7 repelling beads joined by 8 springs

Classical beads a to g move in three dimensions. Each of the springs ab, bc, bf, bg, cd, de, ef, eg has the energy r²/2, and each of the 21 pairs of beads adds 1/r, r being their distance. Springs can cross. Enclose the lowest energy E₀.

Bounds are rounded outwards (lower ones down, upper ones up), the best c down, and energies in other dimensions up. Gaps come from the printed bounds.

For any w > 0, 1/r ≥ m(w) − wr²/2 with m = (3/2)w^(1/3), and equality at w = 1/r³. Giving each pair a weight w leaves Σ m(w) plus a quadratic form in the positions, with the matrix Ω = L − L(w), where L is the springs' graph Laplacian and L(w) that of the weights. So Ω ⪰ 0 proves E₀ ≥ Σ m(w).

Equal weights. The degrees are 1, 4, 2, 2, 3, 2, 2, and det(λ − L) = λ(λ − 2)(λ⁵ − 14λ⁴ + 71λ³ − 160λ² + 159λ − 56). Its lowest nonzero root, 0.8214, must cover the eigenvalue 7w of L(w), so w = 0.1173 (rounded down) and E₀ ≥ 15.41.

Paths. There are 8, 11, 2 pairs at graph distances D = 1, 2, 3. Try w = c/D³. By Cauchy–Schwarz a pair's r² is at most D times the sum of r² along a shortest path, so it loads each spring there by c/D², shared equally among such paths. The loads, divided by c, are
bc: 1 + 4/4 + 1/9 = 2.1111
ab: 1 + 3/4 + 2/9 = 1.9722
bf bg: 1 + 3/4 + (1/2)/9 = 1.8056
de: 1 + 3/4 = 1.75
cd: 1 + 2/4 + 1/9 = 1.6111
ef eg: 1 + 2/4 + (1/2)/9 = 1.5556
Loads up to 1 keep Ω ⪰ 0, so c ≈ 0.4737. The unrounded c gives m ≈ 1.1693, 0.5846, 0.3898 and E₀ ≥ 16.56. Testing Ω directly allows c = 0.6044, for 17.96.

Free weights. E is convex in the Gram matrix of the beads, so its minimum in 6 dimensions is easy to find, and its unrounded distances give the best w, here rounded down.
pairs | D | r | w | m
ab | 1 | 1.295 | 0.46 | 1.1579
bc | 1 | 1.370 | 0.389 | 1.0950
bf bg | 1 | 1.275 | 0.482 | 1.1761
cd | 1 | 1.185 | 0.601 | 1.2659
de | 1 | 1.254 | 0.507 | 1.1961
ef eg | 1 | 1.192 | 0.59 | 1.2581
ac | 2 | 2.319 | 0.0801 | 0.6466
af ag | 2 | 2.314 | 0.0807 | 0.6482
bd | 2 | 2.063 | 0.113 | 0.7252
be | 2 | 1.698 | 0.204 | 0.8830
ce | 2 | 1.792 | 0.173 | 0.8358
cf cg | 2 | 1.985 | 0.127 | 0.7540
df dg | 2 | 2.032 | 0.119 | 0.7378
fg | 2 | 1.495 | 0.299 | 1.0030
ad | 3 | 3.278 | 0.0283 | 0.4571
ae | 3 | 2.978 | 0.0378 | 0.5034
Ω has the diagonal 0.232, 1.87, 0.503, 0.513, 0.898, 0.302, 0.302, and exact elimination finds only the positive pivots 0.232, 0.615, 0.182, 0.01, 0.01, 0.002. So E₀ ≥ 18.917. Weights of 14 digits (<0.01 s) give 18.930017, and with the best of 150 descents in 3D,
18.930017 ≤ E₀ ≤ 18.930018.

Relative to the upper bound, the gap is 19% with equal weights, 13% with paths, 5.1% with the best c and under 0.0001% with free weights. The relaxed optimum spans 3 dimensions (numerically), with Σx² = 6.84, 3.05, 1.12 along its principal axes. The best energies found in 1D (22.9447) and in 2D (19.4699) obey the same bound.